A moment hierarchy for spins 1/2 on an octahedron with a site inserted in each edge

All 18 sites have spin s = 1/2. H = Σ J Sᵢ·Sⱼ over 24 bonds:
J = 1 on 1–7, 1–8, 1–9, 1–10, 2–7, 2–11, 2–12, 2–13, 3–8, 3–11, 3–14, 3–15, 4–9, 4–14, 4–16, 4–17, 5–10, 5–12, 5–16, 5–18, 6–13, 6–15, 6–17, 6–18
It has 262,144 states and 48 site symmetries. Enclose its ground-state energy E₀.

Bounds are rounded outwards (lower ones down, upper ones up). Gaps and percentages come from the printed bounds.

Luttinger–Tisza. As a matrix, J + diag(μ) ⪰ 0 for μ = 4 on {1…6} and 2 on {7…18}. Then H + ½Σ μSᵢ² is a sum of squares, and E₀ ≥ −½Σ μ s(s+1) = −½(6×4×0.75 + 12×2×0.75) ≥ −18.0000. With s² instead, unentangled states have ⟨H⟩ ≥ −6.0000.

Or split H into solvable pieces and their symmetry images, and add up the minima. S(A) sums the spins on the sites A:
  S₁·S(7,8,9,10) ≥ −(1/2)×(2 + 1) = −1.5 [6 images]
So E₀ ≥ −6×1.5 = −9. Luttinger–Tisza's optimum would make S₁·S(7,8,9,10) ≈ −3.0, below its minimum.

Matrix-product states of spin 3 keeping 10, 30, 100 and 136 multiplets (4 s) certify E₀ ≤ −8.5427, −8.5969, −8.5977 and −8.5977. From below, minimize ⟨H⟩ over moments that obey ⟨O†O⟩ ≥ 0 for O in a growing span of operators, and two commutator conditions that any ground state meets. Quadratics are Sᵢ·Sⱼ, Sᵢ×Sⱼ and the symmetric traceless tensors SᵢᵃSⱼᵇ. Gaps are relative to the best trial energy, −8.5977:
  the identity and the 18 spins, which is Luttinger–Tisza with the best μ (9 moments, <0.1 s): E₀ ≥ −18.0000, gap 109%
  + quadratics on the 24 bonds (36 moments, 0.1 s): E₀ ≥ −9.2840, gap 8.0%
  + quadratics on 72 pairs within distance 2 (163 moments, 0.3 s): E₀ ≥ −8.8147, gap 2.5%
  + quadratics on all 153 pairs (258 moments, 0.7 s): E₀ ≥ −8.6912, gap 1.1%
  + ⟨[H, Sᵢ·Sⱼ×Sₖ]⟩ = 0 (258 moments, 0.7 s): E₀ ≥ −8.6842, gap 1.0%
  + ⟨[O†, [H, O]]⟩ ≥ 0 (258 moments, 2 s): E₀ ≥ −8.6395, gap 0.49%
  + Sᵢ(Sⱼ·Sₖ) and Sᵢ·Sⱼ×Sₖ on connected sites (536 moments, 2 s): E₀ ≥ −8.6139, gap 0.19%
So −0.47855 ≤ E₀/18 ≤ −0.47765. Entanglement gains at least −6 + 8.5977 = 2.5977, and the enclosure's width, 0.0162, is 0.62% of that.

The quadratics gain 9.3088 in reaching −8.6912. That bound falls to −8.7397 (under 1% of the gain lost) without Sᵢ·Sⱼ, falls to −8.7319 (under 1% of the gain lost) without Sᵢ×Sⱼ and falls to −8.6956 (under 1% of the gain lost) without the tensors.

Uncertified mean ⟨Sᵢ·Sⱼ⟩ in the last relaxation (trial state in brackets), for 123 of the 153 pairs:
  distance 1: −0.359 (−0.358) on 24 pairs like 1–7
  distance 2: 0.166 (0.165) on 12 pairs like 1–2, 0.221 (0.221) on 24 pairs like 7–8, 0.218 (0.217) on 12 pairs like 7–9
  distance 3: −0.175 (−0.175) on 24 pairs like 1–11, −0.162 (−0.163) on 24 pairs like 1–13
  distance 4: 0.134 (0.133) on 3 pairs like 1–6
The pieces' gap of 4.7% arises as the trial state's unrounded correlations give S₁·S(7,8,9,10) ≈ −1.43 against −1.5.

With ⟨H⟩ at most the trial energy, quadratics and commutators certify that in any ground state ⟨Sᵢ·Sⱼ⟩, averaged over the 12 pairs like 1–2, is in [0.15, 0.177], out of [−0.75, 0.25]. Likewise 10.9 ≤ S(S+1) ≤ 12.5, so the total spin is 3. As no loop is frustrated, Lieb–Mattis agrees.